The low levels of He₂H₁₀¹³⁺ as an eclipsed pentagonal dumbbell

Nucleus 1 (charge 2) is at (0,0,0.72); nucleus 2 (charge 2) is at (0,0,−0.72); nuclei 3–7 (charge 1) are at height z = 1.44, 1.02 from the z axis, at azimuths 0°, 72°, …, 288°; nuclei 8–12 (charge 1) are at height z = −1.44, 1.02 from the z axis, at azimuths 0°, 72°, …, 288°. They are held fixed. An electron in ℝ³, at distances r₁, …, r₁₂ from them, has H = −½Δ − 2/r₁ − 2/r₂ − 1/r₃ − … − 1/r₁₂ in atomic units. Which levels lie below −5.78, and in what order?

Bounds are rounded outwards (lower ones down, upper ones up). Gaps come from the printed bounds.

The point group D₅h makes the sites within {1,2} and {3–12} equivalent. Its 8 symmetry sectors are named here by a function that belongs to each, about the centroid, (s) being the invariant one and φ the azimuth; (x,y), (xy), (xz) and (xyz) are 2-fold. The second level of (s) is called 2(s). One s orbital on each of the 12 sites spans 2×(s), (x,y), 2×(z), (xy), (xz) and (xyz), and the 36 p orbitals span 3×(s), 4×(x,y), 3×(z), 3×(xy), 4×(xz), 3×(xyz), (sin 5φ) and (z sin 5φ).

The table gives the distances Rᵢⱼ and, from their unrounded values, the potential of the other charges Zⱼ and ⟨H⟩ (rounded up) in each nucleus's own 1s orbital.
site | to 1,2 | to 3–12 | Σ Zⱼ/Rᵢⱼ | 1s energy
1 | 1.44 | 1.25 (×5), 2.39 (×5) | 7.49 | −9.37
3 | 1.25, 2.39 | 1.20 (×2), 1.94 (×2), 2.88, 3.12 (×2), 3.47 (×2) | 6.70 | −6.47

By Birman–Schwinger, the levels below −(3.4)²/2 are as many as the eigenvalues above 3.4 of Σ ZᵢPᵢₙ/n, where Zᵢ is site i's charge and Pᵢₙ projects on its shell n of Sturmians (hydrogen orbitals with exponent 3.4) in the inner product of −½Δ + 5.78. Past shell N, replacing 1/n by 0 can only lower that count, and by 1/(N+1) only raise it. The larger count is finite once 14/(N+1) < 3.4, from N = 4 on. Interval arithmetic gives these numbers of levels in each sector, and of states in all:
N | (s) | (x,y) | (z) | (xz) | others | states | time
2 | ≥0 | ≥0 | ≥0 | ≥0 | ≥0 | ≥0 | 6 ms
3 | ≥1 | ≥0 | ≥0 | ≥0 | ≥0 | ≥1 | 8 ms
4 | 1–5 | 0–2 | 1–4 | 0–2 | 0–2 | 2–21 | 30 ms
6 | 2–3 | 1 | 1–2 | 0–1 | 0 | 5–9 | 60 ms
8 | 2–3 | 1 | 2 | 1 | 0 | 8–9 | 0.2 s
12 | 3 | 1 | 2 | 1 | 0 | 9 | 1.9 s
So exactly 9 states, not counting spin, lie below −5.78.

Moving the exponent from 3.4 until a count changes encloses each level E.
level | N=4 (0.1 s) | N=8 (0.3 s) | N=13 (2.5 s) | functions | last gap/(−E)
1(s) | [−10.9, −7.6] | [−9.75, −9.53] | [−9.693, −9.654] | 588 | 0.4%
2(s) | [−8.38, −4.64] | [−7.12, −6.92] | [−7.088, −7.073] | 588 | 0.2%
3(s) | [−7.35, −3.72] | [−6.04, −5.71] | [−5.954, −5.913] | 588 | 0.7%
1(x,y) | [−8.03, −5.07] | [−7.10, −6.95] | [−7.0747, −7.0665] | 983 | 0.1%
1(z) | [−10.6, −6.4] | [−9.14, −8.86] | [−9.066, −9.016] | 588 | 0.6%
2(z) | [−8.33, −3.45] | [−6.53, −6.03] | [−6.418, −6.353] | 588 | 1%
1(xz) | [−7.93, −4.18] | [−6.69, −6.42] | [−6.647, −6.631] | 983 | 0.2%
Of 17 pairs of levels in different sectors, these columns order 0, 14 and 16. N = 13 proves 1(s) < 1(z) < (2(s), 1(x,y), overlapping) < 1(xz) < 2(z) < 3(s).

The counts are also what Lehmann's method needs. If (H−λ)(H+5.78) is negative on the span of m independent trial functions of a sector, the top m of its counted levels lie above λ. With Ritz's upper bounds, even-tempered s, p, d and f Gaussians of that symmetry give
1(s) in [−9.678196, −9.678178], 2(s) in [−7.082576, −7.082484] and 3(s) in [−5.93888, −5.93828] (169 functions, 46 s);
1(x,y) in [−7.07192, −7.07180] (180 functions, 372 s).
Taking the better of each pair of bounds, 1(s) < 1(z) < 2(s) < 1(x,y) < 1(xz) < 2(z) < 3(s).

The first excitation, to 1(z), costs between 0.612 and 0.663.

With all lengths times 0.5, N = 13 gives 1(s) in [−16.682, −16.667], 1(z) in [−14.391, −14.374], 2(s) in [−10.323, −10.311], 1(x,y) in [−11.2576, −11.2532], 1(xz) in [−9.5149, −9.5048], 2(z) in [−8.054, −8.026] and 3(s) in [−8.527, −8.516]. So on the way 2(s) crosses 1(x,y) and 2(z) crosses 3(s).